Zero-point isotope shift between ¹⁰B¹²¹Sb and ¹¹B¹²¹Sb

The ³Π state of ¹⁰B¹²¹Sb, not rotating and with electron spin ignored, is modelled in cm⁻¹ on the whole line by

H = −4.66692 d²/dx² + V, V = 25770y² + 800y³ − 200y⁴ − 500y⁵, y = 1 − e⁻ˣ < 1.

Here x = 1.6(r − 2.066) for a bond length r in Å, and the reduced mass 9.24712 u gives the kinetic coefficient K = 4.66692. V was fitted to B3LYP/def2-TZVPP energies from 1.82 to 2.48 Å (rms error 2 cm⁻¹ about its unrounded minimum) and made to keep a single well outside that range; the rounded numbers define H.

For ¹¹B¹²¹Sb (reduced mass 10.0905 u) V is the same and K = 4.27685. With E(K) the lowest eigenvalue, bound Δ = E(4.66692) − E(4.27685), and the rms spread of r in ¹⁰B¹²¹Sb. All claims are about this model, not about experiment.

Bounds, including derived ones and any figure marked "at least", are rounded outwards (lower ones down, upper ones up). Percentages of Δ come from the printed bounds, and ⟨V⟩ is the printed upper bound less the kinetic energy.

Sturm's theorem gives V ≥ 25268(y + 0.0003)² − 0.12, a Morse curve, so at each K used below

E(K) ≥ 1.0003√(25268K) − K/4 − 0.12.

This is 342.21 for ¹⁰B¹²¹Sb and 327.64 for ¹¹B¹²¹Sb. The state exp(−px − be⁻ˣ) has kinetic energy Kp/2. For ¹⁰B¹²¹Sb, p = 73.82 and b = 74.3 give 172.25602 and ⟨V⟩ ≈ 173.37945, so E ≤ 345.63547, with energy variance 1.158. For ¹¹B¹²¹Sb, p = 77.12 and b = 77.6 give 164.91534 and ⟨V⟩ ≈ 166.00790, so E ≤ 330.92324, with energy variance 0.9992. From V ≥ 25300(y + 0.0009)² − 2, the next levels are at least 1019.2 and 976. Temple's inequality subtracts 1.158/673.56 and 0.9992/645.08, leaving the lower bounds 345.63374 and 330.92169.

Subtracting gives 11.2 ≤ Δ ≤ 18.0 with the Morse bound. But H is linear in K, so E(K) is concave, and the slope Δ/0.39007 lies between those of chords reaching a distance h further out on either side, to fictitious masses. Errors in E are then multiplied by 0.39007/h, while curvature costs more as h grows. With h = 2, the Morse formula gives E(6.66692) ≥ 408.77 and E(2.27685) ≥ 239.23, so

(408.77 − 345.63547)/2 ≤ Δ/0.39007 ≤ (330.92324 − 239.23)/2, or 12.3 ≤ Δ ≤ 17.9.

The table repeats this with three grades of bound on E, each also calculated at the fictitious masses. The last multiplies the trial state by a sextic in y (8 ms per mass), which gives [345.6348965, 345.6348966] and [330.9227213, 330.9227214] for the two real ones.

Δ from | Morse | Temple | Temple, 7 functions
subtraction | [11.2, 18.0] | [14.7105, 14.7138] | [14.7121751, 14.7121753]
h = 2 | [12.3, 17.9] | [13.1, 17.5] | [13.1, 17.5]
h = 0.6 | [11.6, 17.7] | [13.9, 15.7] | [13.9, 15.7]
h = 0.2 | [7, 22] | [14.24, 15.23] | [14.24, 15.23]
h = 0.04 | [−20, 47] | [14.34, 15.10] | [14.36, 15.08]
h = 0.009 | [−135, 158] | [14.31, 15.12] | [14.38, 15.06]

With the Morse bound, chords at h = 2 narrow the width from 46% of Δ to 38%. With Temple's, subtraction (0.022% of Δ) beats the best chords (5.2%, at h = 0.04). With 7 functions, subtraction (1.4×10⁻⁶% of Δ) beats the best chords (4.6%, at h = 0.009). The table's best ends give 14.7121751 ≤ Δ ≤ 14.7121753 cm⁻¹. The harmonic rule √25770·(√4.66692 − √4.27685) = 14.809070 is too high by at least 0.096; less the Morse term 0.39007/4 it is 14.711553, too low by at least 0.00062.

The slope dE/dK is ⟨−d²/dx²⟩. Chords to K = 4.66692 ± 0.005, with 11 functions, put it between 36.8962 and 36.9162, so Heisenberg's inequality gives Var x ≥ 1/(4·36.9162). In the other direction, the sum rule Σₙ(Eₙ − E₀)|x₀ₙ|² = 4.66692 gives Var x ≤ 4.66692/(E₁ − E₀). From V ≥ 25300(y + 0.001)² − 2, E₂ ≥ 1688, and Lehmann's method with 10 functions proves E₁ − E₀ ≥ 684.556. Dividing by the scale 1.6 Å⁻¹, the rms spread of r in ¹⁰B¹²¹Sb lies in [5.143, 5.161] pm. A grid solution has 5.152 pm, with 0.64% of the sum rule beyond n = 1 (both uncertified). The harmonic value 5.1268 pm is too low by at least 0.016 pm.

Gaps and ratios use the printed bounds unless stated. Intermediate decimals and uncertified values are each rounded from full precision, but the Morse term is subtracted from the harmonic rule as printed.